A one-dimensional cluster ABCD with contact forces

The real line holds one particle A of mass 3, one particle B of mass 9, one particle C of mass 1 and a fixed centre D. H = Σpᵢ²/2mᵢ + Σgᵢⱼδ(xᵢ − xⱼ) over six pairs (ħ = 1), where g(AB) = −1, g(AC) = 2, g(AD) = −2, g(BC) = −1, g(BD) = −4 and g(CD) = −1. Is ABCD stable, and where is the bottom E of its spectrum?

Decimal bounds are rounded outwards (lower ones down, upper ones up). Percentages come from the printed bounds.

A pair of reduced mass μ has the cusp exp(−κ|x|), with κ = −μg: κ(AB) = 1 × 9/4 = 9/4, κ(AC) = −2 × 3/4 = −3/2, κ(AD) = 2 × 3 = 6, κ(BC) = 1 × 9/10 = 9/10, κ(BD) = 4 × 9 = 36 and κ(CD) = 1 × 1 = 1. So AB is bound at −½ × 9/4 × 1 = −9/8, AD is bound at −½ × 6 × 2 = −6, BC is bound at −½ × 9/10 × 1 = −9/20, BD is bound at −½ × 36 × 4 = −72 and CD is bound at −½ × 1 × 1 = −1/2.

Share each particle's kinetic energy equally among its attractive pairs (two for A, three for B, two for C), which then have reduced masses μ(AB) = 54/11, μ(AD) = 6, μ(BC) = 54/29, μ(BD) = 27 and μ(CD) = 2. Dropping the AC repulsion leaves E ≥ −Σμg²/2 = −74131/319 ≥ −232.3856.

Barta: E is at least the least Hψ/ψ of any positive ψ. The product ψ of the six cusps cancels every δ, and decays in each gap at the rate a = Σκ of the pairs spanning it. With vᵢ = −∂ᵢ ln ψ/mᵢ, the twelve orderings up to reflection have
ordering | a | v | Hψ/ψ = −Σ½mv² | probability, rounded to sum to 1
ABCD | 27/4, 207/5, 43 | −9/4, −77/20, −8/5, 0 | −3023/40 | 0.0024
ABDC | 27/4, 207/5, 2/5 | −9/4, −77/20, 0, 2/5 | −595/8 | 0.2572
ACBD | 27/4, 203/20, 43 | −9/4, −17/5, −73/20, 0 | −2933/40 | 0.0098
ACDB | 27/4, 203/20, 783/20 | −9/4, −17/5, 0, 87/20 | −3941/40 | 0.0107
ADBC | 27/4, 151/4, 2/5 | −9/4, 0, 83/20, 2/5 | −3407/40 | 0.2820
ADCB | 27/4, 151/4, 783/20 | −9/4, 0, −7/5, 87/20 | −3749/40 | 0.0029
BACD | 783/20, 207/5, 43 | −87/20, −3/4, −8/5, 0 | −3491/40 | 0.0004
BADC | 783/20, 207/5, 2/5 | −87/20, −3/4, 0, 2/5 | −3443/40 | 0.0443
BCAD | 783/20, 151/4, 43 | −87/20, 7/5, −7/4, 0 | −3629/40 | 0.0004
BDAC | 783/20, 203/20, 2/5 | −87/20, 0, 13/4, 2/5 | −4043/40 | 0.1809
CABD | 2/5, 203/20, 43 | −2/5, −13/4, −73/20, 0 | −607/8 | 0.1647
CBAD | 2/5, 151/4, 43 | −2/5, −83/20, −7/4, 0 | −3287/40 | 0.0443
The least value, in BDAC, proves E ≥ −4043/40 = −101.0750. The probabilities go as 1/Πa, and averaging with their unrounded values gives E ≤ −83.6812.

The v need not be a gradient. Squaring ∂ᵢ + mᵢvᵢ proves E ≥ −max Σ½mv² whenever the separation speeds of two neighbours, before and after their exchange, add up to at least −2g: 2 for AB, −4 for AC, 4 for AD, 2 for BC, 8 for BD and 2 for CD. The centre D keeps v = 0. The optimum rounds to this, with v reversed and negated in mirror images.
ordering | v | Σ½mv²
ABCD | −2.71, −4.01, −1.52, 0 | 84.5318
ABDC | −3, −3.96, 0, 0.48 | 84.1824
ACBD | −2.18, −3.49, −3.98, 0 | 84.50045
ACDB | −1.9, −3.48, 0, 4.02 | 84.192
ADBC | −2.69, 0, 4.04, 0.47 | 84.4118
ADCB | −2.29, 0, −1.48, 4.09 | 84.2378
BACD | −4.26, −0.96, −1.59, 0 | 84.31065
BADC | −4.26, −1.3, 0, 0.41 | 84.28325
BCAD | −4.18, 1.66, −1.71, 0 | 84.38975
BDAC | −4.04, 0, 2.7, 0.28 | 84.4214
CABD | −0.32, −3.01, −3.96, 0 | 84.20855
CBAD | −0.42, −4.26, −1.31, 0 | 84.32655
In ADBC, for instance, AD has 2.69 + 1.31 = 4 with DABC, DB has 4.04 + 3.96 = 8 with ABDC and BC has −3.57 + 5.57 = 2 with ADCB. Hence E ≥ −84.5318.

For an upper bound, let the rate in a gap depend freely on the two groups that it separates: a = 8.3 for A–BCD, 37.4 for B–ACD, 0.02 for C–ABD, 43 for D–ABC, 42.9 for AB–CD, 8.4 for AC–BD and 37.5 for AD–BC.
ordering | probability | v | Σ½mv² | contacts Σga
ABCD | 0.0001 | −83/30, −173/45, −0.1, 0 | 78.00 | −8.3 − 42.9 − 43 = −94.2
ABDC | 0.2122 | −83/30, −173/45, 0, 0.02 | 77.99 | −8.3 − 171.6 − 0.02 = −179.92
ACBD | 0.0005 | −83/30, −0.1, −173/45, 0 | 78.00 | 16.6 − 8.4 − 172 = −163.8
ACDB | 0.0006 | −83/30, −0.1, 0, 187/45 | 89.20 | 16.6 − 8.4 − 149.6 = −141.4
ADBC | 0.2428 | −83/30, 0, 937/225, 0.02 | 89.52 | −16.6 − 150 − 0.02 = −166.62
ADCB | 0.0001 | −83/30, 0, 0.1, 187/45 | 89.20 | −16.6 − 37.5 − 37.4 = −91.5
BACD | under 0.0001 | −187/45, −11/6, −0.1, 0 | 82.76 | −37.4 + 85.8 − 43 = 5.4
BADC | 0.0471 | −187/45, −11/6, 0, 0.02 | 82.75 | −37.4 − 85.8 − 0.02 = −123.22
BCAD | under 0.0001 | −187/45, −0.1, −11/6, 0 | 82.76 | −37.4 + 75 − 86 = −48.4
BDAC | 0.2405 | −187/45, 0, 419/150, 0.02 | 89.41 | −149.6 − 16.8 + 0.04 = −166.36
CABD | 0.2092 | −0.02, −419/150, −173/45, 0 | 78.21 | 0.04 − 8.4 − 172 = −180.36
CBAD | 0.0469 | −0.02, −937/225, −11/6, 0 | 83.08 | −0.02 − 37.5 − 86 = −123.52
The unrounded entries give E ≤ −84.0956, and sums of 3, 8 and 24 such functions give −84.1265, −84.1593 and −84.1665 (0.62 s).

Against E ≤ −84.1665, relative gaps are 176% for shared kinetic energy, 20% for Barta and 0.18% for the unrounded v, whose bound is −84.3164 (20 ms). Dropping the AC repulsion lowers that to −86.182.

The same bound on the fragments gives thresholds of at least −84.2369 for C + ABD, at least −73.9454 for A + BCD, −72 for AC + BD, −129/20 for AD + BC, at least −6.0001 for B + ACD, −13/8 for AB + CD and at least −1.2100 for D + ABC. The upper bound is not below the value for C + ABD, so stability is left open.